A spin-4 Bose gas with collision energies 3, 2, 7, 0, 2: bounds for all particle numbers

N bosons of spin f = 4 share one spatial mode, so each has 9 states. With n_F the number of pairs of total spin F = 0, 2, 4, 6, 8,
H = 3 n₀ + 2 n₂ + 7 n₄ + 2 n₈.
Bound the ground-state energy E_N for every N, and the energy per pair e = lim 2E_N/N².

After allowing for any numerical error, bounds are rounded outwards (lower ones down, upper ones up). Gaps and percentages come from the printed numbers, and pair fractions are rounded to sum to 1.

The energy per pair is linear in the fractions x_F of pairs with each F, and any condensate bounds it from above. In one Zeeman state the x_F are squared Clebsch–Gordan coefficients, and the energies are about 2 for |4⟩, 1.067 for |3⟩, 3.064 for |2⟩, 2.475 for |1⟩ and 2.516 for |0⟩. The lowest has x = (0, 0, 0, 7/15, 8/15) and the energy 16/15. Among all superpositions of two Zeeman states, the following have the two lowest interior minima. The state √p |4⟩ + √(1 − p) |1⟩ has 2 p² + (7432/3003) (1 − p)² + (4/5) p(1 − p), which is at most 1.304 at p = 0.565. The state √p |4⟩ + √(1 − p) |2⟩ has 2 p² + (2191/715) (1 − p)² + (28/15) p(1 − p), which is at most 1.645 at p = 0.666. A search over all 9 amplitudes finds nothing below the best of these, so e ≤ 1.067, with x ≈ (0, 0, 0, 0.467, 0.533).

For k = 1, …, 8, the rank-k multipole's square, N + 2 Σ R_k(F) n_F with the 6j symbol R_k(F) = 9{4 4 F; 4 4 k}, isn't negative. So G_k = Σ R_k(F) x_F ≥ −1/(N − 1), which tends to 0. Minimizing over the x_F under such conditions bounds e from below. Start from e ≥ 0 at x₆ = 1, and each time impose the violated one that gains most. Bounds come from the unrounded minima.
1. G₂ = (1540 x₀ + 883 x₂ − 230 x₄ − 791 x₆ + 784 x₈)/1540 is −0.514 there. Imposing G₂ ≥ 0 gives e ≥ 0.945, at x₂ ≈ 0.473 and x₆ ≈ 0.527. In its place, G₃ (which was −0.15) would give 0.755.
2. G₃ = (−770 x₀ − 167 x₂ + 365 x₄ − 119 x₆ + 196 x₈)/770 is −0.184 there. Imposing G₃ ≥ 0 gives e ≥ 0.991, at x₂ ≈ 0.103, x₆ ≈ 0.504 and x₈ ≈ 0.393. In its place, G₁ (which was −0.38) would give 0.972 and G₆ (which was −0.13) would give 0.960.
All 8 now hold. As Σ x_F = 1,
3 x₀ + 2 x₂ + 7 x₄ + 2 x₈ = 1294/1305 + (484/261) G₂ + (22/87) G₃ + (59/145) x₀ + (894/145) x₄,
so for every N, (1294/1305) N(N − 1) − (550/261) N ≤ 2E_N ≤ (16/15) N(N − 1).

Unrounded, the best condensate has G₁ ≈ 0.45, G₂ ≈ 0.032, G₃ ≈ 0.064, G₄ ≈ 0.22, G₅ ≈ 0.21, G₆ ≈ 0.10, G₇ ≈ 0.025, G₈ ≈ 0.0026. With its energy rounded up to 1.067, the excess of 0.076 over 0.991 comes from the certificate's terms (multiplier times value in the unrounded state), led by (484/261)·0.0318 for G₂ (78%) and (22/87)·0.0636 for G₃ (21%). The other 1% is rounding.

Any q of the bosons have at least the q-particle ground energy, so that energy per pair also bounds e. It can be taken for the plain H, or after subtracting the best multiples of the G_k.
q | levels | e ≥, plain | e ≥, with G_k | gap | time
2 | 5 | 0.000 | 0.991 | 5.5% | <1 ms
3 | 13 | 0.533 | 0.991 | 5.5% | 40 ms
4 | 33 | 0.711 | 0.991 | 5.5% | 0.1 s
6 | 151 | 0.853 | 0.994 | 5.3% | 0.2 s
8 | 526 | 0.914 | 1.002 | 4.7% | 0.7 s
Gaps are shares of 22/9 − 1.067, the gain over the mean pair energy. So 1.002 ≤ e ≤ 1.067, with the lower bound from the row q = 8, whose own certificate isn't printed. With the energy capped at that upper bound, the linear program proves that the optimal condensate has x₀ ≤ 0.035 and a spin per boson, √(20 G₁), of 2.11 to 3.01.

At finite N, the bounds on E_N are:
N | ≥ (same certificate) | ≥ (linear program at this N) | ≤ (diagonalization) | ≤ (condensate)
6 | 8.5 | 8.6 | 12.9 | 16.0
8 | 19.3 | 19.3 | 25.7 | 29.9
9 | 26.2 | 26.2 | 33.7 | 38.4
12 | 52.8 | 52.8 | 64.1 | 70.4
16 | 102.1 | 102.1 | 119.5 | 128.0